A waveguide of width 2 with two bulges

x | 0 | 2 | 4 | 5 | 6 | 10 | 14 | 16 | 22
ceiling | 2 | 3 | 3 | 4 | 4 | 5 | 4 | 1 | 2
floor | 0 | −1 | 0 | 1 | 1 | 2 | 0 | −1 | 0

Two hard walls run straight between these heights, and level beyond them. Bound the eigenvalues λₙ of −∇² below the continuum.

Bounds are rounded outwards (lower ones down, upper ones up), and all levels with the potential V are rounded down. Gaps and percentages come from the printed numbers.

The continuum's edge is π²/4 = 2.467401. A cross-section of width w costs at least V = π²/w², so the lowest level of −f″ + Vf is a lower bound. Trial states f(x) times the local transverse ground state instead see W = V + (π²(a² + ab + b²)/3 + (a − b)²/4)/w², where a and b are the floor's and ceiling's slopes. So every level of −f″ + Wf is an upper bound (Born–Huang).

x | w | a, b | Ww²
0 to 2 | 2 to 4 | −1/2, 1/2 | 13π²/12 + 1/4 = 10.94
2 to 4 | 4 to 3 | 1/2, 0 | 13π²/12 + 1/16 = 10.75
4 to 5 | 3 | 1, 1 | 2π² = 19.74
5 to 6 | 3 | 0, 0 | π² = 9.870
6 to 10 | 3 | 1/4, 1/4 | 17π²/16 = 10.49
10 to 14 | 3 to 4 | −1/2, −1/4 | 55π²/48 + 1/64 = 11.32
14 to 16 | 4 to 2 | −1/2, −3/2 | 25π²/12 + 1/4 = 20.81
16 to 22 | 2 | 1/6, 1/6 | 37π²/36 = 10.14

At the energy edge − κ², the solution that decays on the left starts with f′/f = κ. By Sturm, a level lies lower exactly if f has a node or ends with f′/f < −κ. In unit steps, integrate with each step's least V at κ = 1.3, and with its largest W at κ = 1.1. The integration carries unrounded values.

to x | w there | least V | f′/f | largest W | f′/f
1 | 3 | 1.097 | 0.730 | 2.736 | 1.205
2 | 4 | 0.617 | 0.316 | 1.216 | 0.523
3 | 7/2 | 0.617 | 0.110 | 0.878 | 0.054
4 | 3 | 0.806 | 0.124 | 1.195 | −0.009
5 | 3 | 1.097 | 0.372 | 2.193 | 0.719
6 | 3 | 1.097 | 0.494 | 1.097 | 0.312
7 | 3 | 1.097 | 0.541 | 1.165 | 0.164
8 | 3 | 1.097 | 0.557 | 1.165 | 0.059
9 | 3 | 1.097 | 0.562 | 1.165 | −0.034
10 | 3 | 1.097 | 0.564 | 1.165 | −0.134
11 | 13/4 | 0.934 | 0.464 | 1.258 | −0.154
12 | 7/2 | 0.806 | 0.337 | 1.072 | −0.421
13 | 15/4 | 0.702 | 0.193 | 0.924 | −1.515
14 | 4 | 0.617 | 0.019 | 0.805 | node
15 | 3 | 0.617 | −0.147 | 2.312 | –
16 | 2 | 1.097 | 0.163 | 5.203 | –
17 | 2 | 2.467 | 1.158 | 2.536 | –
18 | 2 | 2.467 | 1.289 | 2.536 | –
19 | 2 | 2.467 | 1.299 | 2.536 | –
20 | 2 | 2.467 | 1.300 | 2.536 | –
21 | 2 | 2.467 | 1.300 | 2.536 | –
22 | 2 | 2.467 | 1.300 | 2.536 | –

The first ends above −1.3 with no node, so no level is below 0.7774. The second has a node, so λ₁ ≤ 1.258. These and finer steps give these levels, where with V only the first is a bound:

step | levels with V | with W
1 | 0.8687, 0.9429, 1.209, 1.424, 1.716, 2.044, 2.3901 | 1.197, 1.369, 1.504, 1.846, 2.339
1/4 | 0.9228, 1.019, 1.245, 1.490, 1.802, 2.150, 2.46259 | 1.141, 1.263, 1.398, 1.775, 2.208, 2.467105
1/32 | 0.9407, 1.044, 1.258, 1.512, 1.830, 2.185 | 1.125, 1.227, 1.385, 1.757, 2.172, 2.4364

Cutting off a lead 1.5 widths down with a Robin wall of coefficient κ leaves a tail that costs at least its threshold minus κ². So λₙ is at least the smaller of that and the cut region's n-th level, which finite elements bound by Lehmann–Goerisch. The same functions, with tails that decay at the rate κ, give upper bounds. Binding is the edge minus the upper bound.

n | κ | lower | upper | binding/edge | gap/binding
1 | 1.167 | 1.10309 | 1.10310 | 55.3% | 0.00073%
2 | 1.131 | 1.18613 | 1.18614 | 51.9% | 0.00078%
3 | 1.055 | 1.35354 | 1.35355 | 45.1% | 0.00090%
4 | 0.8969 | 1.66279 | 1.66280 | 32.6% | 0.0012%
5 | 0.663 | 2.02761 | 2.02763 | 17.8% | 0.0045%
6 | 0.4097 | 2.29945 | 2.29947 | 6.81% | 0.012%

Neumann cuts at x = 0 and 22 leave level 7 at or above 2.554, so exactly six levels lie below the edge. Of the binding energies of the first six, in steps of 1/32, V gives 112%, 111%, 109%, 119%, 145% and 168%, and W gives 98%, 97%, 97%, 88%, 67% and 18%.